Chiral Rabi model with a Stark term: lowest level of a sector

A doublet (σz = ±1, σ₊ = σ₋† = |↑⟩⟨↓|) couples to untruncated oscillators a and b. In units of a's quantum,
H = a†a + b†b + 0.25σz a†a + (aσ₊ + a†σ₋) + (b†σ₊ + bσ₋).
Enclose the lowest energy E among the states that H connects to |0,0,↓⟩ (no quanta in a, none in b).

Bounds are rounded outwards (lower ones down, upper ones up). Gaps, misses and percentage errors come from the printed numbers.

aσ₊ annihilates |0,0,↓⟩, and b†σ₊ and a†σ₋ alternately generate |0,0,↓⟩, |0,1,↑⟩, |1,1,↓⟩, |1,2,↑⟩, |2,2,↓⟩, …. In this chain d(n) = ⟨n|H|n⟩ and β(n) = ⟨n−1|H|n⟩², counting sites from 0.
|j,j,↓⟩: d(2j) = j + j − 0.25j = 1.75j, β(2j) = j.
|j,j+1,↑⟩: d(2j+1) = j + (j+1) + 0.25j = 2.25j + 1, β(2j+1) = j+1.
Thus d = 0, 1, 1.75, 3.25, 3.5, 5.5, 5.25, 7.75, … and β = 0, 1, 1, 2, 2, 3, 3, 4, ….

For any weight q > 0, a link can lower the energy by at most qψ(n)² + (β/q)ψ(n−1)², by a completed square. So H ≥ diag R, with R(n) = d(n) − q(n) − β(n+1)/q(n+1) and q(0) = 0. The weights q(2j) = 1.6j and q(2j+1) = 1.25(j+1) give
R(2j) = 1.75j − 1.6j − 0.8 = 0.15j − 0.8,
R(2j+1) = 2.25j + 1 − 1.25(j+1) − 0.625 = j − 0.875.
So R = −0.8, −0.875, −0.65, 0.125, −0.5, … and E ≥ R(1) = −0.875.

Now keep sites 0 to 5 exact. For the tail, q(2j) = 1.6j and q(2j+1) = 1.6(j+1) give
R(2j) = 1.75j − 1.6j − 0.625 = 0.15j − 0.625,
R(2j+1) = 2.25j + 1 − 1.6(j+1) − 0.625 = 0.65j − 1.225.
Beyond site 5, R(n) ≥ R(6) = −0.175 ≥ x = −0.786, so there the pivots of H − x, eliminated inwards by p(n) = d(n) − x − β(n+1)/p(n+1), are at least q(n). From q(6) = 4.8, rounding down:
p(5): 6.286 − 3/4.8 → 5.661
p(4): 4.286 − 3/5.661 → 3.756
p(3): 4.036 − 2/3.756 → 3.503
p(2): 2.536 − 2/3.503 → 1.965
p(1): 1.786 − 1/1.965 → 1.277
p(0): 0.786 − 1/1.277 → 0.002
All are positive, so E ≥ −0.786. The state ψ = (20, −16, 8, −3, 1) has Σψ² = 730 and Σdψ² = 256 + 112 + 29.25 + 3.5 = 400.75, and the links subtract 2(320√1 + 128√1 + 24√2 + 3√2) ≥ 972.36, so ⟨H⟩ ≤ (400.75 − 972.36)/730 ≤ −0.783.

The coupling lowers the level by S = d(0) − E ≈ 0.784. Each row is a separate certificate, whose pivots keep more digits than the worked ones.
last site kept | lower (pivots) | upper (chain cut there) | gap/S | time
1 | −0.83 | −0.61 | 0.28 | 3 ms
2 | −0.790 | −0.744 | 0.059 | 3 ms
3 | −0.7858 | −0.7778 | 0.010 | 3 ms
5 | −0.78434 | −0.78423 | 1.4e-4 | 3 ms
6 | −0.784326 | −0.784314 | 1.5e-5 | 3 ms
8 | −0.784323192 | −0.784323140 | 6.6e-8 | 4 ms

The bound −0.875 misses by 12% of S, of which 85% is ⟨R⟩ − R(1) and 15% the dropped squares. Uncertified, ⟨a†a⟩ ≈ 0.107, ⟨b†b⟩ ≈ 0.463 and ⟨σz⟩ ≈ −0.289.

Second-order perturbation theory about site 0 gives 0 − 1/1 ≈ −1.000, which is too low by 28% of S. Fourth order adds (1/1²)(1/1 − 1/1.75) ≈ 0.429, and the sum, −0.571, is too high by 27% of S.

With the couplings scaled by λ, new round weights, and the miss and S taken from each row's upper bound:
λ | bound from the least R | E | its miss/S
0.25 | −0.06250 | [−0.06094, −0.06093] | 2.6%
0.5 | −0.2500 | [−0.2289, −0.2288] | 9.3%
1.5 | −1.800 | [−1.547, −1.546] | 16%
2 | −3.100 | [−2.499, −2.498] | 24%
3 | −6.13 | [−5.06, −5.05] | 21%